A local average in the Ising antiferromagnet in a field on the honeycomb lattice

The infinite honeycomb lattice has sites A and B in each cell (x,y). The bonds are A–B, A–B(−1,0), A–B(0,−1) and their translates, where a bare letter means cell 0. Each site has a spin + or −, and δᵢⱼ is 1 for equal spins and 0 otherwise, while uᵢ is 1 for + and 0 for −. The Boltzmann weight has a factor (2/3)^δᵢⱼ for each bond and (5/3)^uᵢ for each site. Up to a shift of the energy's zero, that is H = −ΣJσᵢσⱼ − hΣσᵢ with βJ = −0.203 and βh = 0.255. Bound ⟨uᵢ⟩ on site A, averaged over the lattice's symmetries, in any periodic Gibbs state.

Bounds are rounded outwards (lower ones down, upper ones up), and the gaps between them come from the printed numbers.

Averaging over lattice symmetries keeps a state Gibbs. In a Gibbs state any finite set of free sites has Boltzmann probabilities given its boundary (the Dobrushin–Lanford–Ruelle equations), but the boundary's distribution is unknown. So any quantity's average lies between its least and greatest conditional mean, and terms that average to zero by symmetry may be added to it first. The tables give these conditional means, with one boundary state for each distinct row of means, and in each ⟨X⟩ is the wanted average.

Let site 0 = A be free, with the boundary 1 = B, 2 = B(−1,0), 3 = B(0,−1). Take X = u₀ and Y = (u₁ + u₂ + u₃)/3. By symmetry ⟨X⟩ = ⟨Y⟩.
boundary | odds +:− | X | Y | X − (14/41)(X − Y) | X − (22/61)(X − Y)
+++ | 40:81 | 40/121 | 1 | 0.5592 | 0.572
++− | 10:9 | 10/19 | 2/3 | 0.574 | 2006/3477
+−− | 5:2 | 5/7 | 1/3 | 0.584 | 0.5769
−−− | 45:8 | 45/53 | 0 | 1215/2173 | 0.543
X − (14/41)(X − Y) is least at −−−, so ⟨X⟩ ≥ 1215/2173. X − (22/61)(X − Y) is greatest at ++−, so ⟨X⟩ ≤ 2006/3477.

Let sites 0 = B(−1,0) and 1 = A be free, with the boundary 2 = A(−1,0), 3 = A(−1,1), 4 = B, 5 = B(0,−1). Take X = (u₀ + u₁)/2, Y = (u₂ + u₃ + u₄ + u₅)/4, V = δ₀₁ and W = (δ₀₂ + δ₀₃ + δ₁₄ + δ₁₅)/4. By symmetry ⟨X⟩ = ⟨Y⟩ and ⟨V⟩ = ⟨W⟩.
boundary | odds ++:+−:−+:−− | X | Y | V | W | X − (12/49)(X − Y) + (8/91)(V − W) | X − (23/95)(X − Y) + (1/40)(V − W)
++++ | 400:810:810:729 | 0.440 | 1 | 0.411 | 0.440 | 0.575 | 0.575
+++− | 200:180:405:162 | 0.5201 | 3/4 | 362/947 | 0.4506 | 0.5704 | 0.574
++−− | 200:80:405:72 | 0.5845 | 1/2 | 272/757 | 216/757 | 0.5703 | 0.566
+−+− | 50:45:45:18 | 95/158 | 1/2 | 34/79 | 1/2 | 0.57035 | 0.575
+−−− | 50:20:45:8 | 55/82 | 1/4 | 58/123 | 179/492 | 0.577 | 0.572
−−−− | 225:90:90:16 | 315/421 | 0 | 241/421 | 106/421 | 0.593 | 0.5751
X − (12/49)(X − Y) + (8/91)(V − W) is least at ++−−, so ⟨X⟩ ≥ 0.5703. X − (23/95)(X − Y) + (1/40)(V − W) is greatest at −−−−, so ⟨X⟩ ≤ 0.5751.

Let sites 0 = B(0,−1), 1 = A(1,−1) and 2 = A be free, with the boundary 3 = A(0,−1), 4 = B(1,−1), 5 = B(1,−2), 6 = B, 7 = B(−1,0). Take X = u₀, Y = u₃, V = (u₁ + u₂)/2 and W = (u₁ + u₂ + u₃ + u₄ + u₅ + u₆ + u₇)/7. By symmetry ⟨X⟩ = ⟨Y⟩, ⟨X⟩ = ⟨V⟩ and ⟨X⟩ = ⟨W⟩.
boundary | X | Y | V | W | X − (9/68)(X − Y) − (15/73)(X − V) + (3/61)(X − W) | X − (6/91)(X − Y) − (8/25)(X − V) − (10/83)(X − W)
+++++ | 0.5559 | 1 | 0.4175 | 0.8336 | 0.573 | 0.574
++++− | 0.516 | 1 | 0.521 | 0.720 | 0.571 | 0.574
+++−− | 0.483 | 1 | 0.608 | 0.602 | 0.571 | 0.571
++−+− | 0.476 | 1 | 0.625 | 0.607 | 0.570 | 0.574
++−−− | 380/857 | 1 | 0.710 | 0.489 | 0.570 | 0.571
+−−−− | 0.4110 | 1 | 0.7937 | 0.3696 | 0.5696 | 0.567
−++++ | 0.7380 | 0 | 0.3819 | 0.6805 | 0.570 | 0.568
−+++− | 605/857 | 0 | 0.485 | 0.567 | 0.574 | 0.572
−++−− | 0.6777 | 0 | 0.5757 | 0.4502 | 0.578 | 0.573
−+−+− | 0.6718 | 0 | 0.5880 | 0.4537 | 0.576 | 0.5744
−+−−− | 95/148 | 0 | 0.678 | 0.337 | 0.579 | 0.574
−−−−− | 0.611 | 0 | 0.767 | 0.219 | 0.581 | 0.573
X − (9/68)(X − Y) − (15/73)(X − V) + (3/61)(X − W) is least at +−−−−, so ⟨X⟩ ≥ 0.5696. X − (6/91)(X − Y) − (8/25)(X − V) − (10/83)(X − W) is greatest at −+−+−, so ⟨X⟩ ≤ 0.5744.

Using every such identity gives a linear program for the boundary states' probabilities. Each row below adds one set of free sites, which replaces any that it contains. Gaps are relative to |⟨uᵢ⟩ − 1/2|, the distance from random states, which is 0.0728 at the last row's midpoint.
region added | unknowns | ⟨uᵢ⟩ ≥ | ⟨uᵢ⟩ ≤ | gap | time
each single site | 4 | 0.559 | 0.577 | 25% | <0.01 s
B(−1,0), A | 7 | 0.5703 | 0.5751 | 6.6% | <0.01 s
B(0,−1), A(1,−1), A | 20 | 0.5717 | 0.5736 | 2.6% | 0.01 s
A, B, A(1,0), A(0,1) | 16 | 0.5717 | 0.5733 | 2.2% | 0.01 s
B(0,−1), A(1,−1), A, B, A(1,0) | 56 | 0.57225 | 0.57312 | 1.2% | 0.05 s
B(0,−1), A(1,−1), B(1,−1), A, B, A(1,0) | 29 | 0.57225 | 0.57312 | 1.2% | 0.03 s
B(0,−1), A(1,−1), B(1,−1), A, B, A(1,0), A(0,1) | 72 | 0.57274 | 0.57295 | 0.29% | 0.2 s
B(1,−2), B(0,−1), A(1,−1), B(1,−1), A, B, A(1,0), A(0,1) | 76 | 0.57276 | 0.57294 | 0.25% | 0.3 s
B(0,−1), A(1,−1), B(1,−1), A, B, A(1,0), A(0,1), B(0,1), A(1,1) | 332 | 0.572821 | 0.572870 | 0.067% | 11 s
B(0,−1), A(1,−1), B(1,−1), A, B, A(1,0), B(1,0), A(0,1), B(0,1), A(1,1) | 152 | 0.572821 | 0.572870 | 0.067% | 3 s

In row 7, the range is [0.4825, 0.6452] from one region and its own symmetries alone, [0.5722, 0.5732] with identities between single sites and [0.5727, 0.5730] with those between pairs. With the weight (2/3)^(δᵢⱼ) changed to w^(δᵢⱼ), row 7 gives [0.5229, 0.5350] at w = 1/3, [0.5496, 0.5519] at w = 1/2, [0.5922, 0.5923] at w = 4/5 and [0.6039, 0.6040] at w = 7/8.